Lowest level of a polyomino of 18 squares with free and attractive walls

· · A B ·
C D E F G
H I J K L
M N O P ·
· Q R · ·

In the union of these 18 unit squares, a particle has the energy ∫|∇ψ|² + ∮αψ², so that ∂ψ/∂n + αψ = 0 on the boundary. Here α = −1 along the bottom of QR, the left of A and the bottom of P; and α = 0 (free, or Neumann) on every other wall. Bound the lowest eigenvalue λ, in the continuum. Which shared edges matter most to the lower bound?

Bounds are rounded outwards (lower ones down, upper ones up). Gaps and losses come from the printed bounds.

A constant ψ gives λ ≤ (−1×4)/18 = −2/9. Along a straight run of squares, the energy per unit probability is at least the lowest level of an interval with the same length and end coefficients.

direction | runs | length | α at the ends | level ≥
along x | AB | 2 | −1, 0 | −1.0665
along x | CDEFG, HIJKL | 5 | 0, 0 | 0
along x | MNOP | 4 | 0, 0 | 0
along x | QR | 2 | 0, 0 | 0
along y | AEJOR | 5 | −1, 0 | −1.0002
along y | BFKP, DINQ | 4 | −1, 0 | −1.0014
along y | CHM | 3 | 0, 0 | 0
along y | GL | 2 | 0, 0 | 0

No square's two runs are cheaper than B's, so slicing gives λ ≥ −2.0679.

From above, try a piecewise bilinear ψ with these corner values:

 ·  ·  1  0  0  ·
 1  1  1  0  0  0
 1  1  1  1  1  1
 2  2  2  3  2  1
 2  5  7  7  7  ·
 · 19 19 20  ·  ·

Summed over A to R, ∫|∇ψ|² = (6 + 0 + 0 + 0 + 4 + 6 + 6 + 6 + 6 + 16 + 16 + 4 + 36 + 106 + 124 + 124 + 1024 + 940)/6 = 404 and ∫ψ² = (12 + 0 + 36 + 36 + 22 + 12 + 12 + 84 + 84 + 118 + 118 + 58 + 288 + 628 + 874 + 874 + 6136 + 6790)/36 = 899/2. The integral of ψ² is 2374/3 where α = −1. So λ ≤ −2324/2697 ≤ −0.8616.

Hersch's method gives each shared edge its own number p, and adds p∫ψ² over that edge to the energy on one side and −p∫ψ² on the other, which changes nothing in total. Each square then separates into intervals with these Robin coefficients at their ends (α at walls), and λ is at least the lowest square's level. The table gives each interval's two coefficients and its ground state, with rounded constants and coordinates measured within the square, and adds up the exact levels, each rounded down.

square | x ends: ground state | y ends: ground state | level ≥
A | (−1, 0.48): cosh(1.09(1−x) + 0.47) | (0.253, 0): cos(0.483(1−y)) | −1.1919 + 0.2330 = −0.9589
B | (−0.48, 0): cosh(0.753(1−x)) | (−0.347, 0): cosh(0.625(1−y)) | −0.5676 − 0.3912 = −0.9588
C | (0, −0.137): cosh(0.379x) | (−0.648, 0): cosh(0.903(1−y)) | −0.1435 − 0.8153 = −0.9588
D | (0.137, −0.141): cosh(0.153x + 1.5) | (−0.723, 0): cosh(0.967(1−y)) | −0.0234 − 0.9356 = −0.9590
E | (0.141, 0.282): cos(0.636x − 0.22) | (−0.862, −0.253): cosh(1.17(1−y) − 0.22) | 0.4041 − 1.3626 = −0.9585
F | (−0.282, 0.176): cosh(0.402(1−x) + 0.47) | (−0.77, 0.347): cosh(0.893(1−y) + 0.41) | −0.1613 − 0.7971 = −0.9584
G | (−0.176, 0): cosh(0.432(1−x)) | (−0.62, 0): cosh(0.879(1−y)) | −0.1869 − 0.7719 = −0.9588
H | (0, −0.277): cosh(0.552x) | (−0.774, 0.648): cosh(0.809(1−y) + 1.1) | −0.3046 − 0.6539 = −0.9585
I | (0.277, −0.203): sin(0.132x + 0.44) | (−0.946, 0.723): cosh(0.987(1−y) + 0.93) | 0.0173 − 0.9752 = −0.9579
J | (0.203, 0.027): cos(0.467x − 0.41) | (−1.057, 0.862): cosh(1.09(1−y) + 1.1) | 0.2184 − 1.1773 = −0.9589
K | (−0.027, 1.015): cos(0.845x + 0.032) | (−1.244, 0.77): cosh(1.29(1−y) + 0.69) | 0.7135 − 1.6705 = −0.9570
L | (−1.015, 0): cosh(1.21(1−x)) | (0, 0.62): cos(0.715y) | −1.4694 + 0.5106 = −0.9588
M | (0, −1.063): cosh(1.25x) | (0, 0.774): cos(0.781y) | −1.5681 + 0.6098 = −0.9583
N | (1.063, −0.053): cos(0.839x − 0.90) | (−1.26, 0.946): cosh(1.29(1−y) + 0.94) | 0.7045 − 1.6634 = −0.9589
O | (0.053, 0.029): cos(0.285x − 0.18) | (−1.024, 1.057): sinh(1.02(1−y) + 2.0) | 0.0813 − 1.0387 = −0.9574
P | (−0.029, 0): cosh(0.171(1−x)) | (−1, 1.244): sinh(0.964(1−y) + 1.0) | −0.0293 − 0.9288 = −0.9581
Q | (0, −0.034): cosh(0.185x) | (−1, 1.26): sinh(0.961(1−y) + 1.0) | −0.0344 − 0.9245 = −0.9589
R | (0.034, 0): cos(0.183(1−x)) | (−1, 1.024): sinh(0.996(1−y) + 2.1) | 0.0336 − 0.9926 = −0.9590

Hence λ ≥ −0.9590, set by D and R. Subdividing tightens this. Each row below uses the optimal p on its grid for the lower bound, and Rayleigh–Ritz with piecewise biquadratic functions for the upper one. Graded parts grow as 1:3:5:… from both ends.

parts per side | numbers p | functions | lower | upper | gap/(−upper) | time
1 | 26 | 93 | −0.9588 | −0.9456 | 1.4% | 8 ms
2 equal | 124 | 329 | −0.9543 | −0.9486 | 0.60% | 20 ms
4 graded | 536 | 1233 | −0.9513 | −0.9497 | 0.17% | 50 ms
8 graded | 2224 | 4769 | −0.95034 | −0.94992 | 0.044% | 0.2 s
16 graded | 9056 | 18753 | −0.95007 | −0.94995 | 0.013% | 0.9 s

The undivided squares give −0.9588 with optimal p. Here one edge at a time is held at p = 0, a plain Neumann cut, and the others are re-optimized.

edge | size of its best p | λ ≥ | loss
N–Q | 1.26 | −1.1750 | 0.2162
O–R | 1.02 | −1.1549 | 0.1961
K–P | 1.24 | −0.9959 | 0.0371
M–N | 1.06 | −0.9909 | 0.0321
J–O | 1.06 | −0.9793 | 0.0205
I–N | 0.95 | −0.9693 | 0.0105
H–M | 0.77 | −0.9641 | 0.0053
K–L | 1.02 | −0.9632 | 0.0044
Q–R | 0.03 | −0.9629 | 0.0041
E–J | 0.86 | −0.9607 | 0.0019
A–E | 0.25 | −0.9607 | 0.0019
D–I | 0.72 | −0.9599 | 0.0011
F–K | 0.77 | −0.9599 | 0.0011
C–H | 0.65 | −0.9597 | 0.0009

No other edge costs more than the last row.